A one-dimensional mixture of three Bose gases and one Fermi gas with contact repulsion

Spinless particles fill an infinite line, with ħ = 1, total density 1 and pair potentials λc δ(x − x′). We bound the ground-state energy per particle, E, at λ = 0.05, 0.1, 1 and 5.

Species | Density | Mass | c with A | c with B | c with C | c with D
A (boson) | 0.3 | 1 | 2 | 2 | 1 | 0
B (boson) | 0.3 | 1 | 2 | 5 | 4 | 0
C (boson) | 0.2 | 1 | 1 | 4 | 4 | 2
D (fermion) | 0.2 | 1 | 0 | 0 | 2 | –

Bounds on E and e(γ) are rounded outwards (lower ones down, upper ones up). Gaps come from the printed numbers.

A Lieb–Liniger gas of density n, inverse mass μ and coupling g has the energy density μn³e(γ)/2, with γ = g/(μn). Here e rises from γ at weak coupling to π²/3, and is enclosed from its integral equation, at the unrounded γ. The lowest state of any symmetry is bosonic, so this is a lower bound for any set of species that share μ and g. Split H into such pieces, where the μ's of those that hold a species add to at most its 1/mass, and the g's of those that hold a pair to at most its λc. The pieces' energies add to a lower bound. Like fermions never meet, so their coupling counts as ∞.

λ | Piece | n | μ | g | γ | e(γ) ≥ | Energy
0.05 | ABC | 0.8 | 0.28 | 0.05 | 0.223 | 0.1816 | 0.01302
0.05 | AB | 0.6 | 0.21 | 0.05 | 0.397 | 0.3008 | 0.00682
0.05 | BC | 0.5 | 0.509 | 0.15 | 0.589 | 0.4195 | 0.01335
0.05 | D | 0.2 | 1 | ∞ | ∞ | 3.289 | 0.01316
So E ≥ 0.0463. Unused coupling: CD 0.1.
0.1 | ABC | 0.8 | 0.3 | 0.1 | 0.417 | 0.31366 | 0.02409
0.1 | AB | 0.6 | 0.21 | 0.1 | 0.794 | 0.53374 | 0.01211
0.1 | BC | 0.5 | 0.486 | 0.3 | 1.23 | 0.74891 | 0.02275
0.1 | D | 0.2 | 1 | ∞ | ∞ | 3.2898 | 0.01316
So E ≥ 0.0721. Unused coupling: CD 0.2.
1 | ABC | 0.8 | 0.47 | 1 | 2.66 | 1.258 | 0.1514
1 | AB | 0.6 | 0.41 | 0.996 | 4.05 | 1.594 | 0.0706
1 | BC | 0.5 | 0.119 | 1 | 16.8 | 2.635 | 0.0196
1 | CD | 0.4 | 0.411 | 1.99 | 12.1 | 2.440 | 0.0321
1 | A | 0.3 | 0.12 | 0.004 | 0.111 | 0.09619 | 0.0002
1 | B | 0.3 | 0.001 | 2.004 | 6680 | 3.287 | 0.00004
1 | D | 0.2 | 0.589 | ∞ | ∞ | 3.289 | 0.0077
So E ≥ 0.281. Unused coupling: AB 0.004, BC 2, CC 0.01, CD 0.01.
5 | ABC | 0.8 | 0.74 | 5 | 8.45 | 2.187 | 0.4143
5 | AB | 0.6 | 0.26 | 5 | 32.1 | 2.916 | 0.0819
5 | CD | 0.4 | 0.26 | 10 | 96.2 | 3.157 | 0.0263
5 | D | 0.2 | 0.74 | ∞ | ∞ | 3.289 | 0.0097
So E ≥ 0.532. Unused coupling: BB 15, BC 15, CC 5.

From above, a group of species shares one Lieb–Liniger wavefunction, with μ averaged over its particles and g over its pairs. Groups that overlap are independent, and add the mean field λc n n′ for each two of their species. Separate domains divide the line; n is then the density inside one, and its energy is weighted by its share.

λ | Group | Domain (share) | n | μ | g | γ | e(γ) ≤ | Energy
0.05 | A | 1 (1) | 0.3 | 1 | 0.1 | 0.333 | 0.2589 | 0.00350
0.05 | BC | 1 (1) | 0.5 | 1 | 0.218 | 0.436 | 0.3261 | 0.02038
0.05 | D | 1 (1) | 0.2 | 1 | ∞ | ∞ | 3.290 | 0.01316
Mean field adds 0.01600, so E ≤ 0.0531.
0.1 | A | 1 (1) | 0.3 | 1 | 0.2 | 0.667 | 0.4641 | 0.00627
0.1 | BC | 1 (1) | 0.5 | 1 | 0.436 | 0.872 | 0.5750 | 0.03594
0.1 | D | 1 (1) | 0.2 | 1 | ∞ | ∞ | 3.290 | 0.01316
Mean field adds 0.03200, so E ≤ 0.0874.
1 | A | 1 (0.5) | 0.6 | 1 | 2 | 3.33 | 1.436 | 0.0775
1 | C | 1 (0.5) | 0.4 | 1 | 4 | 10.0 | 2.311 | 0.0370
1 | B | 2 (0.5) | 0.6 | 1 | 5 | 8.33 | 2.178 | 0.1176
1 | D | 2 (0.5) | 0.4 | 1 | ∞ | ∞ | 3.290 | 0.0526
Mean field adds 0.1200, so E ≤ 0.405.
5 | AB | 1 (0.75) | 0.8 | 1 | 13.75 | 17.2 | 2.648 | 0.5084
5 | D | 1 (0.75) | 4/15 | 1 | ∞ | ∞ | 3.290 | 0.0234
5 | C | 2 (0.25) | 0.8 | 1 | 20 | 25.0 | 2.824 | 0.1807
So E ≤ 0.713.

Method | λ = 0.05 | λ = 0.1 | λ = 1 | λ = 5
E ≥, pieces of one species (0.05 s per λ) | 0.0266 | 0.0361 | 0.086 | 0.107
E ≥, pieces of up to two species (0.09 s) | 0.0420 | 0.0641 | 0.227 | 0.374
E ≥, pieces of up to three species (0.1 s) | 0.0463 | 0.0721 | 0.281 | 0.532
E ≥, pieces of up to four species (0.09 s) | 0.0463 | 0.0721 | 0.281 | 0.532
E ≤, all independent | 0.0547 | 0.0922 | 0.647 | 2.908
E ≤, one group | 1.6450 | 1.6450 | 1.645 | 1.645
E ≤, all apart | 0.1487 | 0.2266 | 0.828 | 1.357
E ≤, best grouping | 0.0531 | 0.0874 | 0.405 | 0.713
best gap/upper bound | 13% | 18% | 31% | 25%